A Landau-level droplet of nine spin-polarized fermions at L = 74 with dipolar repulsion: bounds from smaller clusters

Nine spin-polarized fermions in the plane are restricted to one Landau level, with orbitals of angular momentum 0, 1, 2, … and total angular momentum L = 74, which leaves 10,156 states. A pair of relative angular momentum m (odd) has the energy V_m = 2(2m − 3)!!/(2m)!!, which is 1/r³ in the lowest level, scaled. Bound the least interaction energy E.

Bounds are rounded outwards (lower ones down, upper ones up), the certificate's constant down, and the first term of each S(x) up. Gaps come from the printed numbers.

The energy is Σ V_m n_m, where n_m ≥ 0 is the mean number of pairs with that m, so conditions on the n_m bound it from below. The m of the 36 pairs sum to 9/2 times the part of L that isn't in the centre of mass, so Σ m n_m ≤ 9·74/2 = 333, a mean m ≤ 37/4. The optimum, on the convex hull of V_m, is n₉ = 31.5 and n₁₁ = 4.5, with V₉ = 715/32768 and V₁₁ ≈ 0.01602, so E ≥ 31.5·(715/32768) + 4.5·0.01602 → 0.75.

The guiding-centre structure factor at wave number √x is a mean square. Averaged over directions, that says S(x) = 4.5 exp(x/2) + Σ n_m L_m(x) ≥ 0, with Laguerre's L_m. With the first term rounded up, that optimum has S(0.4) ≈ 5.5 + 31.5·(−0.492) + 4.5·(−0.445) ≈ −12.0. Imposing it at 19 points up to x = 5 gives 2.01, at n₃ ≈ 10.97, n₅ ≈ 8.53, n₁₁ ≈ 2.21, n₁₃ ≈ 9.57 and n₂₃ ≈ 4.73 (rounded afterwards). The rounded certificate is V_m ≥ 0.1831 − 0.00893 m + 0.215 L_m(0.4) + 0.023 L_m(1) + 0.0308 L_m(1.2) for m = 1, 3, …, 73, so E ≥ 36·0.1831 − 0.00893·333 − 0.215·5.5 − 0.023·7.42 − 0.0308·8.2 ≥ 2.01.

Clusters give another bound. Let e_k(M) be the least energy of k particles with angular momentum M. Any k of the nine have the same energy per pair as the whole, and a mean internal M ≤ 74(k − 1)/8, so the lower convex hull of e_k over all M ≤ 74 bounds that energy. Only M near the mean are listed, but the hull also takes in the others, bounded by diagonalization or by the hull for k − 1.
k = 3, mean M ≤ 37/2: for M = 14 to 23, e₃ ≥ 0.1508, 0.1009, 0.1009, 0.1009, 0.0739, 0.0739, 0.0739, 0.0571, 0.0571, 0.0571. The hull rests on M = 18 and 21, so E ≥ (36/3)·[(5/6)·0.0739 + (1/6)·0.0571] ≥ 0.85.
k = 4, mean M ≤ 111/4: for M = 23 to 32, e₄ ≥ 0.2854, 0.2782, 0.2782, 0.2098, 0.2098, 0.2064, 0.2064, 0.1618, 0.1618, 0.1592. The hull rests on M = 26 and 30, so E ≥ (36/6)·[(9/16)·0.2098 + (7/16)·0.1618] ≥ 1.13.

From above, the best single configuration, in the orbitals 0, 1, 7, 8, 9, 10, 11, 12, 16, has n₁, n₃, …, n₁₅ ≈ 4.66, 5.69, 5.34, 4.66, 2.98, 1.99, 1.79, 1.99 and, from all its unrounded n_m, E ≤ 6.01. Diagonalization gives 2.55, 8.66, 4.81, 2.88, 3.08, 3.28, 2.78, 2.07 and E ≤ 4.21, with one unit of L in the centre of mass.
bound | largest matrix | E ≥ | gap/4.21 | time
pairs | 1 | 0.75 | 82% | –
pairs and S(x) | 1 | 2.01 | 52% | 0.1 s
k = 3 | 44 | 0.85 | 80% | 10 ms
k = 4 | 351 | 1.13 | 73% | 0.1 s

For L = 71 to 76, the best of these methods, rerun at each L, put E in [2.14, 4.36], [2.09, 4.36], [2.05, 4.21], [2.01, 4.21], [1.97, 4.08], [1.93, 3.86].